A Delsarte–Yudin test of an eigenspace embedding of the block graph of a Steiner system S(2, 3, 21) with all antipodes as a ground state of exp(−4r²) on S¹⁹

N = 140 classical particles lie on the unit sphere in ℝ²⁰, and r is the chord between two. The energy E sums exp(−4r²) over all 9730 pairs, and E₀ is its minimum. The candidate is the vertices of the block graph of a Steiner system S(2, 3, 21), which is distance-regular with intersection array {27, 14; 1, 9}, projected on the eigenspace 6 of its adjacency matrix and normalized, together with their negatives.

Bounds are rounded outwards (lower ones down, upper ones up). Unlike other decimals, differences from a bound (also as percentages) use its printed value.

A vertex has 27, 42 others at graph distances 1, 2. The eigenvalue equation for the inner products t_i at distance i reads 27t₁ = 6, 1 + 12t₁ + 14t₂ = 6t₁, so they are 2/9, −1/6. Their squares sum to 7/2 over all vertices, which confirms the dimension 70/(7/2) = 20. The negatives repeat each count with the opposite sign.

With t = x·y = 1 − r²/2, a pair has f(t) = exp(8t − 8). The zonal polynomials of S¹⁹ are P₁ = t, P₂ = (20t² − 1)/19, P₃ = (22t³ − 3t)/19, P₄ = (176t⁴ − 44t² + 1)/133, … Decimals are calculated from unrounded values, and then rounded.
t | partners n | f | P₂ | P₃ | P₄
−1 | 1 | 1.12535×10⁻⁷ | 1 | −1 | 1
−2/9 | 27 | 5.66977×10⁻⁵ | −1/1539 | 310/13851 | −697/124659
−1/6 | 42 | 8.84270×10⁻⁵ | −4/171 | 43/2052 | −1/1539
1/6 | 42 | 0.00127263 | −4/171 | −43/2052 | −1/1539
2/9 | 27 | 0.00198483 | −1/1539 | −310/13851 | −697/124659
So E/N = ½ Σ n f = 0.056143. The candidate's structure factors S_k = 1 + Σ n P_k are S₁ = 0, S₂ = 0, S₃ = 0, S₄ = 7588/4617, so it's a 3-design. Any configuration's S_k are sums of squares, and for h = Σ c_k P_k,
2E/N = 140c₀ − h(1) + Σ n (f − h) + Σ_(k≥1) c_k S_k.
A bound needs h ≤ f and c₁, c₂, … ≥ 0.

In an ideal 3-design, the 139 partners would have Σt = −1, Σt² = 6, Σt³ = −1. Gauss quadrature puts them at the roots of 119t² + 19t − 5, that is at −0.2998, 0.1401, with weights 46.55, 92.45. Let h touch f nearby. The divided differences of f at −2/7, −2/7, 1/7, 1/7 are
order 0: 3.41170×10⁻⁵, 3.41170×10⁻⁵, 0.00105192, 0.00105192
order 1: 0.000272936, 0.00237486, 0.00841532
order 2: 0.00490449, 0.0140944
order 3: 0.0214431
Newton's products expand as
t + 2/7 = 2/7 + P₁
(t + 2/7)² = 129/980 + (4/7) P₁ + (19/20) P₂
(t + 2/7)²(t − 1/7) = 67/6860 + (3/22) P₁ + (57/140) P₂ + (19/22) P₃
So h = 0.00096712 + 0.00599957 P₁ + 0.0133897 P₂ + 0.0185191 P₃. The slack f − h = (t + 2/7)²(t − 1/7)² f⁽⁴⁾(ξ)/24 is nonnegative, like every derivative of f. Hence E₀/N ≥ (140c₀ − h(1))/2 ≈ (140 × 0.00096712 − 0.038875)/2, and
0.04826 ≤ E₀/N ≤ 0.05615.

These bounds differ by 0.00789, which is 16% of the 0.0484 saved over random positions. Of the slack, 64.5% comes from t = −1, 2.9% from t = −2/9, 12.4% from t = −1/6, 1.8% from t = 1/6 and 18.4% from t = 2/9. The candidate is not a ground state: numerical descent reaches a verified E/N ≤ 0.05108, which is below the candidate's E/N by 0.00506, or 64% of the gap. So 0.04826 ≤ E₀/N ≤ 0.05108.

Lower degrees give 0.022 (degree 1, contacts at −0.007) and 0.029 (degree 2, contacts at −1, 0.036).